Ground-state bootstrap of coupled anharmonic modes

On the whole of ℝ³, with ħ = 1, H = ½(p_x² + p_y² + p_z²) + V and
  V = −0.5x² + 0.1x⁴ + 0.5y² + 0.5y⁴ + 0.5z² + z⁴ + 0.5x²z² + xy²z + 0.25xyz.
Bound the ground energy E₀ on both sides.

Bounds, including derived ones, are rounded outwards (lower ones down, upper ones up). Widths, growth factors and percentages come from the printed numbers.

The ground state is invariant under (x, z) → (−x, −z). The partial derivatives of V are
  V_x = 0.4x³ + xz² + y²z + 0.25yz − x
  V_y = 2xyz + 2y³ + 0.25xz + y
  V_z = x²z + xy² + 4z³ + 0.25xy + z
Stationarity, ⟨[H, O]⟩ = 0, gives
  O = xp_x: ⟨p_x²⟩ = 0.4⟨x⁴⟩ + ⟨x²z²⟩ + ⟨xy²z⟩ + 0.25⟨xyz⟩ − ⟨x²⟩
  O = yp_y: ⟨p_y²⟩ = 2⟨xy²z⟩ + 2⟨y⁴⟩ + 0.25⟨xyz⟩ + ⟨y²⟩
  O = zp_z: ⟨p_z²⟩ = ⟨x²z²⟩ + ⟨xy²z⟩ + 4⟨z⁴⟩ + 0.25⟨xyz⟩ + ⟨z²⟩
  O = p_y: 2⟨xyz⟩ + 2⟨y³⟩ + 0.25⟨xz⟩ + ⟨y⟩ = 0
  O = xp_z − zp_x: 0.6⟨x³z⟩ + ⟨x²y²⟩ + 3⟨xz³⟩ − ⟨y²z²⟩ + 0.25⟨x²y⟩ − 0.25⟨yz²⟩ + 2⟨xz⟩ = 0
So E₀ = ⟨ε⟩, with ε = 0.3x⁴ + 1.5x²z² + 3xy²z + 1.5y⁴ + 3z⁴ + 0.625xyz − x² + y² + z².

Every state has ⟨O†O⟩ ≥ 0, and the ground state also has ⟨O†[H, O]⟩ ≥ 0, as O cannot lower its energy. For O = ∂_x + W, with a polynomial W, these are ⟨P⟩ ≥ 0 and ⟨N⟩ ≥ 0, where
  P = xV_x + W² − W_x, N = ½V_xx − 2WV_x + 0.5|∇W|², and likewise in the other variables.

From below:
  O = ∂_x + 0.2x + 0.1z + 0.1xy + 0.3yz: P₁ = 0.4x⁴ + 0.01x²y² + x²z² + 1.06xy²z + 0.09y²z² + 0.04x²y + 0.39xyz + 0.06yz² − 0.96x² + 0.04xz + 0.01z² − 0.1y − 0.2
  O = ∂_y + 0.2 + y − 0.1xz − 0.6z²: P₂ = 0.01x²z² + 2xy²z + 0.12xz³ + 2y⁴ + 0.36z⁴ + 0.05xyz − 1.2yz² − 0.04xz + 2y² − 0.24z² + 0.4y − 0.96
  O = ∂_z + 0.1x + 1.8z + 0.1xy + 0.3yz: P₃ = 0.01x²y² + x²z² + 1.06xy²z + 0.09y²z² + 4z⁴ + 0.02x²y + 0.67xyz + 1.08yz² + 0.01x² + 0.36xz + 4.24z² − 0.3y − 1.8
  ε − 0.5P₁ − 0.5P₂ − 0.5P₃ = 0.1x⁴ − 0.01x²y² + 0.495x²z² + 0.94xy²z − 0.06xz³ + 0.5y⁴ − 0.09y²z² + 0.82z⁴ − 0.03x²y + 0.07xyz + 0.03yz² − 0.525x² − 0.18xz − 1.005z² + 1.48
This equals 0.54 + Σ vᵀGv, where the positive pivots of G's Gaussian elimination show that it is a sum of squares:
  v = (z², y², xz, x², y, 1), G = [0.82, −0.2775, −0.03, 0.135, 0.015, −0.5025; −0.2775, 0.5, 0.265, −0.05065, 0, −0.034; −0.03, 0.265, 0.225, 0, 0.035, −0.09; 0.135, −0.05065, 0, 0.1, −0.015, −0.2625; 0.015, 0, 0.035, −0.015, 0.068, 0; −0.5025, −0.034, −0.09, −0.2625, 0, 0.94], pivots ≈ 0.82, 0.41, 0.064, 0.077, 0.045, 0.023
  v = (yz, xy), G = [0.465, 0.205; 0.205, 0.0913], pivots ≈ 0.47, 9.2×10⁻⁴
Hence E₀ ≥ 0.54.

From above:
  O = ∂_x + 1.6x − 0.1z: N₄ = −1.28x⁴ + 0.08x³z − 3.2x²z² − 3.2xy²z + 0.2xz³ + 0.2y²z² − 0.8xyz + 0.05yz² + 3.8x² − 0.2xz + 0.5z² + 0.785
  O = ∂_y + 2.5y: N₅ = −10xy²z − 10y⁴ − 1.25xyz + xz − 2y² + 3.625
  O = ∂_z − 0.1x + 3.1z: N₆ = 0.2x³z + 0.2x²y² − 6.2x²z² − 6.2xy²z + 0.8xz³ − 24.8z⁴ + 0.05x²y − 1.55xyz + 0.5x² + 0.2xz − 0.2z² + 5.31
  −ε − 0.24N₄ − 0.22N₅ − 0.17N₆ + 0.09V_y = 0.0072x⁴ − 0.0532x³z − 0.034x²y² + 0.322x²z² + 1.022xy²z − 0.184xz³ + 0.7y⁴ − 0.048y²z² + 1.216z⁴ − 0.0085x²y + 0.2855xyz + 0.18y³ − 0.012yz² + 0.003x² − 0.1835xz − 0.56y² − 1.086z² + 0.09y − 1.8886
This equals −2.5 + Σ vᵀGv:
  v = (z², y², xz, x², y, 1), G = [1.216, −0.13, −0.092, 0.0077, −0.111, −0.5735; −0.13, 0.7, 0.409, −0.04215, 0.09, −0.301; −0.092, 0.409, 0.3066, −0.0266, 0.09035, −0.09175; 0.0077, −0.04215, −0.0266, 0.0072, −0.00425, 0.0015; −0.111, 0.09, 0.09035, −0.00425, 0.042, 0.045; −0.5735, −0.301, −0.09175, 0.0015, 0.045, 0.6114], pivots ≈ 1.2, 0.69, 0.067, 0.0046, 0.0021, 0.019
  v = (yz, xy, z), G = [0.212, 0.102, 0.105; 0.102, 0.0503, 0.0524; 0.105, 0.0524, 0.061], pivots ≈ 0.21, 0.0012, 0.0061
Hence E₀ ≤ 2.5.

Give weight 1 to x, y and z and weight 2 to each momentum. Both conditions, for all O up to a total weight, and stationarity, for products of two such O, form a semidefinite program in the moments. Its least and greatest ⟨H⟩ bound E₀, and its duals are checked exactly. The width between the bounds is relative to the zero-point energy, E₀ − min V ≈ 2.10.

constraints | free moments | lower | upper | width | seconds
⟨V⟩ with position moments only | 18 | −0.6251 | none | — | 0.03
weight 2, without ⟨O†[H, O]⟩ ≥ 0 | 16 | 0.72 | none | — | 0.05
weight 2 (13 operators) | 24 | 0.72 | 2.33 | 0.77 | 0.06
weight 3 (32 operators) | 68 | 1.460 | 1.62 | 0.076 | 0.4
weight 4 (71 operators) | 135 | 1.47817 | 1.505 | 0.013 | 6
weight 5 (140 operators) | 274 | 1.4785097 | 1.47883 | 1.5×10⁻⁴ | 70

Trial states give E₀ ≤ 1.502 (Hartree product) and E₀ ≤ 1.4785133 (24 oscillator states a variable). The bootstrap's upper bound passes the first at weight 5.

With constraints left out at weight 3, each bound's distance from the opposite end of the best interval, [1.4785097, 1.4785133], grows by the factor in brackets:

restriction | lower | upper
no O above weight 2 mixes variables | 1.24 (×13) | 1.77 (×2.1)
⟨O†O⟩ only without momenta | 0.03 (×78) | 2.06 (×4.1)
⟨O†[H, O]⟩ ≥ 0 only to weight 2, stationarity kept | 0.72 (×41) | 2.33 (×6.0)
⟨O†O⟩ only to weight 2 | 0.72 (×41) | 2.28 (×5.7)
no O of weight 3 acts on x | 1.05 (×23) | 1.74 (×1.8)

The same constraints bound other means. The further columns are uncertified.

mean of | certified at weight 3 | a loose optimum at weight 2, without ⟨O†[H, O]⟩ ≥ 0 | Hartree product state
y | [−0.002, 0.035] | 0.010 | 0 within 10⁻⁴
x² | [0.90, 1.61] | 2.41 | 1.13
y² | [0.304, 0.338] | 0.49 | 0.31
z² | [0.224, 0.247] | 0.29 | 0.23
x²y² | [0.28, 0.61] | 1.19 | 0.34
y²z² | [0.073, 0.094] | 0.21 | 0.071
xz | [−0.105, −0.030] | −0.15 | 0 within 10⁻⁴
x⁴ | [2.4, 4.6] | 5.80 | 2.87
p_x² | [0.26, 0.52] | 0.11 | 0.28

The variance of y is at least 0.302, so the dipole sum rule makes its polarizability at least 4 × 0.302² ≥ 0.364. A Gaussian with variances 0.9, 0.3 and 0.23 gives E₀ ≤ 1.5543, above the best upper bound by 3.6% of the zero-point energy. The harmonic approximation min V + ½Σω, with min V ≈ −0.625 and ω ≈ 0.969, 1.414, 1.887, gives 1.51, which is provably too high.